Bazley against Temple for (τ⁻, p̄, ¹⁴N)

With rounded mass ratios and Coulomb forces alone, (τ⁻, p̄, ¹⁴N) has masses 15/8, 1 and 14 and charges −1, −1 and 7. In the 3D continuum (ħ = 1),
H = 4p₁²/15 + p₂²/2 + p₃²/28 + 1/r₁₂ − 7/r₁₃ − 7/r₂₃.
E is the bottom of the spectrum at zero total momentum.

Final and intermediate bounds are rounded outwards (lower ones down, upper ones up), with the masses around a fixed centre rounded up. Gaps come from the printed bounds.

1. Bazley's projection. Since p₃² = (p₁ + p₂)² = 0.4p₁² − 2p₂²/3 + (5/3)(0.6p₁ + p₂)², the kinetic energy is at least that of masses 1.78 and 1.05 around a fixed centre. Without 1/r₁₂ the ground state is exp(−12.46r₁₃ − 7.35r₂₃), at −43.61 − 25.725 = −69.335, and the next level is 19.29375 higher. That alone gives E ≥ −69.335. The bare ground state has ⟨r₁₂⟩ = 3/24.92 + 3/14.7 − (3·12.46² + 7·12.46·7.35 + 3·7.35²)/(2·19.81³) ≤ 0.2429, so by Cauchy–Schwarz 1/r₁₂ is at least 1/0.2429 times its projector. That lifts this one state and leaves the next level where it is.
E ≥ −69.335 + min(1/0.2429, 19.29375) ≥ −65.219. It also shows that H's second level is at least −50.042.

2. Unscreened exponents. For ψ = exp(−11.6r₁₃ − 6.53r₂₃),
Hψ/ψ = −10673329/168000 + 8/(525r₁₃) − 1/(280r₂₃) + 1/r₁₂ − (18937/3500)·cos θ, with θ the angle at 3.
1/r₁₃ has mean and standard deviation 11.6, and 1/r₂₃ has 6.53; cos θ has mean 0 and variance 1/3. These are independent. Particle 2's cloud has the potential 1/r − (6.53 + 1/r)e^(−13.06r), and ⟨1/r₁₂²⟩ = ∫k dk/((1 + k²/538.24)(1 + k²/170.5636))².
⟨1/r₁₂⟩ = 11.6·6.53·(11.6² + 3·11.6·6.53 + 6.53²)/18.13³ ≈ 5.140876
⟨1/r₁₂²⟩ = 2·75.748²·177.2009/91.9191² − 8·75.748⁴·ln(11.6/6.53)/91.9191³ ≈ 45.81314, so Var(1/r₁₂) ≈ 19.385
⟨1/(r₁₂r₁₃)⟩ = 11.6²·6.53·24.66/18.13² ≈ 65.92143, so their covariance is about 6.2873
⟨1/(r₁₂r₂₃)⟩ = 6.53²·11.6·29.73/18.13² ≈ 44.73873, so their covariance is about 11.169
⟨cos θ/r₁₂⟩ = 75.748²/18.13³ ≈ 0.96283
H's mean is −10673329/168000 + (8/525)·11.6 − (1/280)·6.53 + 5.140876, between −58.238 and −58.237, so E ≤ −58.237. Its variance, about ((8/525)·11.6)² + ((1/280)·6.53)² + (18937/3500)²/3 + 19.385 + (16/525)·6.2873 − (1/140)·11.169 − (18937/1750)·0.96283, is at most 18.87.
Temple's inequality, mean − variance/(second level − mean), gives E ≥ −58.238 − 18.87/(58.237 − 50.042) ≥ −60.541.

3. Screened exponents. For ψ = exp(−11.4r₁₃ − 6r₂₃),
Hψ/ψ = −205041/3500 − 37/(350r₁₃) − 4/(7r₂₃) + 1/r₁₂ − (171/35)·cos θ.
1/r₁₃ has mean and standard deviation 11.4, and 1/r₂₃ has 6.
⟨1/r₁₂⟩ = 11.4·6·(11.4² + 3·11.4·6 + 6²)/17.4³ ≈ 4.81914
⟨1/r₁₂²⟩ = 2·68.4²·165.96/93.96² − 8·68.4⁴·ln(11.4/6)/93.96³ ≈ 40.4030, so Var(1/r₁₂) ≈ 17.179
⟨1/(r₁₂r₁₃)⟩ = 11.4²·6·23.4/17.4² ≈ 60.2668, so their covariance is about 5.3286
⟨1/(r₁₂r₂₃)⟩ = 6²·11.4·28.8/17.4² ≈ 39.0392, so their covariance is about 10.124
⟨cos θ/r₁₂⟩ = 68.4²/17.4³ ≈ 0.88811
H's mean is −205041/3500 − (37/350)·11.4 − (4/7)·6 + 4.81914, between −58.398 and −58.397, so E ≤ −58.397. Its variance, about ((37/350)·11.4)² + ((4/7)·6)² + (171/35)²/3 + 17.179 − (37/175)·5.3286 − (8/7)·10.124 − (342/35)·0.88811, is at most 16.97.
Temple's inequality gives E ≥ −58.398 − 16.97/(58.397 − 50.042) ≥ −60.430.

4. Retuned exponents, aimed at Temple's bound. For ψ = exp(−11.5r₁₃ − 6.3r₂₃),
Hψ/ψ = −12863/210 − 19/(420r₁₃) − 0.25/r₂₃ + 1/r₁₂ − 5.175·cos θ.
1/r₁₃ has mean and standard deviation 11.5, and 1/r₂₃ has 6.3.
⟨1/r₁₂⟩ = 11.5·6.3·(11.5² + 3·11.5·6.3 + 6.3²)/17.8³ ≈ 5.00094
⟨1/r₁₂²⟩ = 2·72.45²·171.94/92.56² − 8·72.45⁴·ln(11.5/6.3)/92.56³ ≈ 43.4144, so Var(1/r₁₂) ≈ 18.405
⟨1/(r₁₂r₁₃)⟩ = 11.5²·6.3·24.1/17.8² ≈ 63.3743, so their covariance is about 5.8635
⟨1/(r₁₂r₂₃)⟩ = 6.3²·11.5·29.3/17.8² ≈ 42.2091, so their covariance is about 10.703
⟨cos θ/r₁₂⟩ = 72.45²/17.8³ ≈ 0.93072
H's mean is −12863/210 − (19/420)·11.5 − 0.25·6.3 + 5.00094, between −58.347 and −58.346, so E ≤ −58.346. Its variance, about ((19/420)·11.5)² + (0.25·6.3)² + 5.175²/3 + 18.405 − (19/210)·5.8635 − 0.5·10.703 − 10.35·0.93072, is at most 14.57.
Temple's inequality gives E ≥ −58.347 − 14.57/(58.346 − 50.042) ≥ −60.102.

Result: −60.102 ≤ E ≤ −58.397. Relative to the trial state's total binding, 58.397, the gaps are 18.7% (no repulsion), 11.7% (Bazley), 3.7% (Temple, unscreened exponents), 3.5% (Temple, screened exponents) and 2.9% (Temple, retuned exponents). A large basis gives −58.458 (uncertified), 1.644 above the lower bound and 0.061 below the upper. By Eckart's inequality, the ground state's weight in exp(−11.4r₁₃ − 6r₂₃) is at least (58.397 − 50.042)/(60.102 − 50.042) ≥ 0.83.